Heat-bath dynamics of a solid-on-solid interface between two walls

Each site of an infinite chain has a height from 0 to 4. There may be no step of size 2, no step of size 3 and no step of size 4. A configuration's weight has a factor 2 for each site of height 0. At rate 1 each site is redrawn given all the others. Bound the generator's gap Δ in equilibrium.

All bounds are rounded outwards (lower ones down, upper ones up). The factor after “at least” comes from the printed bounds, and is rounded down.

Minus the generator is H = Σhᵢ, with projectors hᵢ = 1 − (conditional average over site i). In each context, with a dot for that site, the odds of 0:1:2:3:4 are
2:1:0:0:0 in 0·0 0·1 1·0
2:1:1:0:0 in 1·1
0:1:1:0:0 in 1·2 2·1
0:1:1:1:0 in 2·2
0:0:1:1:0 in 2·3 3·2
0:0:1:1:1 in 3·3
0:0:0:1:1 in 3·4 4·3 4·4
Elsewhere its value is forced.
The moves connect all fillings of 4 or more sites, so only constants are invariant.

H² is H plus anticommutators, and only nearby ones can be negative. They obey {hᵢ,hⱼ} ≥ −c(hᵢ + hⱼ), with c the largest canonical correlation below 1 between the two sites, given the rest. The leading cases, one for each nonzero value:
context | joint weights | c²
0··1 | [[4,2,0,0,0], [2,1,1,0,0], [0,0,0,0,0], [0,0,0,0,0], [0,0,0,0,0]] | 1/6
0··2 | [[0,2,0,0,0], [0,1,1,0,0], [0,0,0,0,0], [0,0,0,0,0], [0,0,0,0,0]] | 2²/(2·2·3·1) = 1/3
1··1 | [[4,2,0,0,0], [2,1,1,0,0], [0,1,1,0,0], [0,0,0,0,0], [0,0,0,0,0]] | 144x² − 49x + 1 = 0, x = (49 + 5√73)/288
1··3 | [[0,0,0,0,0], [0,0,1,0,0], [0,0,1,1,0], [0,0,0,0,0], [0,0,0,0,0]] | 1²/(1·2·2·1) = 1/4
So c ≤ 0.578: H² ≥ (1 − 2c)H has coefficient −0.156 and fails.

The transfer matrix on 0, 1, 2, 3, 4 is [[2,1,0,0,0], [2,1,1,0,0], [0,1,1,1,0], [0,0,1,1,1], [0,0,0,1,1]]. From x(x⁴ − 6x³ + 9x² + 2x − 7) = 0 its top eigenvalue is 3.228, with left vector (1, 0.6142, 0.3686, 0.2071, 0.09294) and right (1, 1.228, 0.7371, 0.4142, 0.1859). Unrounded, these give P(00) = 0.290971, P(01) = 0.178704, P(10) = 0.178704, P(11) = 0.109754, P(12) = 0.065863, P(21) = 0.065863, P(22) = 0.039524, P(23) = 0.022210, P(32) = 0.022210, P(33) = 0.012481, P(34) = 0.005601, P(43) = 0.005601, P(44) = 0.002514.

Upper bounds. A test function Σₓe^(ikx)uₓ gives Δ ≤ f/S, its Dirichlet form over its variance, per site. Below, [w] is 1 where the string w occurs and 0 elsewhere. For u = height at k = 0, f sums probability × rate × |change|² over one direction of each move that contributes: 0(1→0)0 0.0901 × 2/3 × 1; 0(1→0)1 0.0554 × 2/3 × 1; 1(1→0)0 0.0554 × 2/3 × 1; 1(1→0)1 0.0340 × 1/2 × 1; 1(2→0)1 0.0340 × 1/2 × 4; 1(2→1)1 0.0340 × 1/4 × 1; 1(2→1)2 0.0204 × 1/2 × 1; 2(2→1)1 0.0204 × 1/2 × 1; 2(2→1)2 0.0122 × 1/3 × 1; 2(3→1)2 0.0122 × 1/3 × 4; 2(3→2)2 0.0122 × 1/3 × 1; 2(3→2)3 0.00688 × 1/2 × 1; 3(3→2)2 0.00688 × 1/2 × 1; 3(3→2)3 0.00387 × 1/3 × 1; 3(4→2)3 0.00387 × 1/3 × 4; 3(4→3)3 0.00387 × 1/3 × 1; 3(4→3)4 0.00173 × 1/2 × 1; 4(4→3) 0.00251 × 1/2 × 1. S is the Fourier sum of the covariances at all distances, and both come from unrounded values. The best few distinct bounds from each length of string, with k the best multiple of π/2 or π/3 for each u:
u | mean | covariance at distance 0, 1, … | k | S | f | Δ ≤
height | 0.763 | 0.775, 0.503, 0.360 | 0 | 4.41 | 0.289 | 0.0656
[3] | 0.0403 | 0.0387, 0.0109, 0.00997 | 0 | 0.131 | 0.0197 | 0.151
[0] − [2] | 0.342 | 0.480, 0.213, 0.124 | 0 | 1.687 | 0.2654 | 0.158
[0] − [3] | 0.429 | 0.326, 0.119, 0.0976 | 0 | 1.226 | 0.1876 | 0.154
[23] | 0.0222 | 0.0217, −0.000493, 0.00164 | 0 | 0.03107 | 0.01074 | 0.346
[34] | 0.00560 | 0.00557, −0.0000314, 0.000506 | 0 | 0.008762 | 0.002967 | 0.339
Optimizing u on 2, 3, 4 sites (8, 22, 60 parameters, 0.03 s) gives Δ ≤ 0.0414, 0.0377, 0.0359 at k = 0.

Lower bounds. Let εₘ be the least nonzero level of m consecutive terms with the worst fixed boundary. Terms more than 1 apart commute, so their products are ≥ 0, and ‖h‖ ≤ 1. Squaring the block and adding its translates, as Knabe did, then gives Δ ≥ (mεₘ − 1)/(m − 1), which no length below makes positive. A semidefinite program also looks for a γ for which H² − γH splits into positive m-term pieces and positive distant products, so Δ ≥ γ.
m | largest matrix | εₘ ≥ | that boundary | unknowns in the program | γ | seconds
2 | 7 | 0.4226 | 0…2 | 19 | fails (≈ −0.14) | 0.03
3 | 19 | 0.2208 | 1…2 | 193 | fails (≈ −0.083) | 0.09
4 | 51 | 0.1414 | 1…3 | 1551 | fails (≈ −0.043) | 2
5 | 139 | 0.0974 | 2…2 | – | not run | 0.09

So Δ ≤ 0.0359, and none of these lower bounds is positive. The level ε₅ exceeds Δ by a factor of at least 2.7.